Casimir bounds for a Heisenberg magnet in a field on a square pyramid

Site i has spin sᵢ and spin vector Sᵢ (ħ = 1). Enclose the lowest eigenvalue E₀ of
  H = S₁·S₂ + S₁·S₄ + S₁·S₅ + S₂·S₃ + S₂·S₅ + S₃·S₄ + S₃·S₅ + S₄·S₅ − 4Σᵢ Sᵢᶻ, with spin 2 on sites 1, 2, 3 and 4; 1 on site 5

Giving each term its own lowest eigenvalue, E₀ ≥ −72. Larger blocks can do better, and the addition of angular momenta solves some of them.

If the spins of two groups of sites add up to p ≥ q, the scalar product of their spin vectors is at least −q(p + 1). Two groups of sites whose spins add up to p and q have, at total spin S, a scalar product of at least [S(S+1) − p(p+1) − q(q+1)]/2. When a block's field μ equals one of its allowed values of S, S(S+1)/2 − μS is least there. Allowing single bonds to take shares of the field, write H as the sum of the left sides in
  S₁·S₂ − 2(S₁ + S₂)ᶻ ≥ (6 − 2·6)/2 − 4 = −7
  S₁·S₄ − (S₁ + S₄)ᶻ ≥ (2 − 2·6)/2 − 1 = −6
  (1/2)S₁·S₅ ≥ −(1/2)·1·3 = −3/2
  (1/2)[S₁·S₅ − 2(S₁ + S₅)ᶻ] ≥ (1/2)[(6 − 6 − 2)/2 − 4] = −5/2
  S₂·S₃ − 2(S₂ + S₃)ᶻ ≥ −7
  S₂·S₅ ≥ −1·3 = −3
  S₃·S₄ − (S₃ + S₄)ᶻ ≥ −6
  (1/2)S₃·S₅ ≥ −3/2
  (1/2)[S₃·S₅ − 2(S₃ + S₅)ᶻ] ≥ −5/2
  S₄·S₅ − 2(S₄ + S₅)ᶻ ≥ (6 − 6 − 2)/2 − 4 = −5
The shared terms add up: −1·2 − 1 − (1/2)·2 = −4 for S₁ᶻ, S₃ᶻ; −1·2 − 1·2 = −4 for S₂ᶻ; −1 − 1 − 1·2 = −4 for S₄ᶻ; 1/2 + 1/2 = 1 for S₁·S₅, S₃·S₅; −(1/2)·2 − (1/2)·2 − 1·2 = −4 for S₅ᶻ. So E₀ ≥ −42.

Allowing stars (a site with some of its neighbours), write H as the sum of the left sides in
  S₁·S₂ − 2(S₁ + S₂)ᶻ ≥ −7
  (1/2)[S₂·S₃ − 2(S₂ + S₃)ᶻ] ≥ (1/2)[(6 − 2·6)/2 − 4] = −7/2
  (1/2)[S₃·S₄ − 2(S₃ + S₄)ᶻ] ≥ −7/2
  (1/2)[S₁·(S₄ + S₅) − 2(S₁ + S₄ + S₅)ᶻ] ≥ (1/2)[(6 − 6 − 12)/2 − 4] = −5
  (1/2)[S₂·(S₃ + S₅) − 2(S₂ + S₃ + S₅)ᶻ] ≥ −5
  (1/2)[S₃·(S₄ + S₅) − 2(S₃ + S₄ + S₅)ᶻ] ≥ −5
  (1/2)[S₄·(S₁ + S₅) − 2(S₁ + S₄ + S₅)ᶻ] ≥ −5
  (1/2)S₅·(S₁ + S₂ + S₃ + S₄) ≥ −(1/2)·1·9 = −9/2
Here −1·2 − (1/2)·2 − (1/2)·2 = −4 for S₁ᶻ, S₂ᶻ; 1/2 + 1/2 = 1 for S₂·S₃, S₃·S₄, S₁·S₄, S₁·S₅, S₂·S₅, S₃·S₅, S₄·S₅; −(1/2)·2 − (1/2)·2 − (1/2)·2 − (1/2)·2 = −4 for S₃ᶻ, S₄ᶻ, S₅ᶻ. So E₀ ≥ −77/2 = −38.5.

Over all pairs of a group with total spin S, Σ Sᵢ·Sⱼ = [S(S+1) − Σ sᵢ(sᵢ+1)]/2. Allowing fully connected groups, write H as the sum of the left sides in
  S₁·S₄ − 2(S₁ + S₄)ᶻ ≥ −7
  S₂·S₃ − 2(S₂ + S₃)ᶻ ≥ −7
  S₁·S₂ + S₁·S₅ + S₂·S₅ − 2(S₁ + S₂ + S₅)ᶻ ≥ (6 − 2·6 − 2)/2 − 4 = −8
  S₃·S₄ + S₃·S₅ + S₄·S₅ − 2(S₃ + S₄ + S₅)ᶻ ≥ −8
Here −1·2 − 1·2 = −4 for S₁ᶻ, S₄ᶻ, S₂ᶻ, S₃ᶻ, S₅ᶻ. So E₀ ≥ −30.

Allowing bipartite blocks (two groups with every bond between them), write H as the sum of the left sides in
  (1/2)[S₁·S₂ + S₁·S₅ + S₂·S₅ − 2(S₁ + S₂ + S₅)ᶻ] ≥ (1/2)[(6 − 2·6 − 2)/2 − 4] = −4
  (1/2)[S₁·S₄ + S₁·S₅ + S₄·S₅ − 2(S₁ + S₄ + S₅)ᶻ] ≥ −4
  (1/2)[S₂·S₃ + S₂·S₅ + S₃·S₅ − 2(S₂ + S₃ + S₅)ᶻ] ≥ −4
  (1/2)[S₃·S₄ + S₃·S₅ + S₄·S₅ − 2(S₃ + S₄ + S₅)ᶻ] ≥ −4
  (1/2)[(S₁ + S₃)·(S₂ + S₄) − 4(S₁ + S₂ + S₃ + S₄)ᶻ] ≥ (1/2)[(20 − 2·20)/2 − 16] = −13
Here 1/2 + 1/2 = 1 for S₁·S₂, S₁·S₅, S₂·S₅, S₁·S₄, S₄·S₅, S₂·S₃, S₃·S₅, S₃·S₄; −(1/2)·2 − (1/2)·2 − (1/2)·4 = −4 for S₁ᶻ, S₂ᶻ, S₄ᶻ, S₃ᶻ; −(1/2)·2 − (1/2)·2 − (1/2)·2 − (1/2)·2 = −4 for S₅ᶻ. So E₀ ≥ −29.

For an upper bound, take the state with
  S₂ + S₄ (spin 4) and S₁ + S₃ (spin 4) coupled to spin 2 up, with scalar product −17 and ⟨S₁ᶻ⟩ = ⟨S₂ᶻ⟩ = ⟨S₃ᶻ⟩ = ⟨S₄ᶻ⟩ = 1/2
  S₅ᶻ = 1
In a group of sites at its largest spin p, Sᵢ acts as sᵢ/p times the group's spin, and an inner bond gives sᵢsⱼ. The moments follow from a rule: if spins p and q are coupled to total spin S with Sᶻ = S, the first has the mean z component [S(S+1) + p(p+1) − q(q+1)]/(2S + 2). A bond between separate factors of the state gives ⟨Sᵢᶻ⟩⟨Sⱼᶻ⟩. This gives ⟨H⟩ = −17/4 − 17/4 + 1/2 − 17/4 + 1/2 − 17/4 + 1/2 + 1/2 − 4·3 = −27.

Hence −29 ≤ E₀ ≤ −27, a gap of 7.4% of the trial energy's depth below the spectrum's mean (at 0). Numerically (uncertified) E₀ ≈ −27.0000, so the lower bound has all of the slack.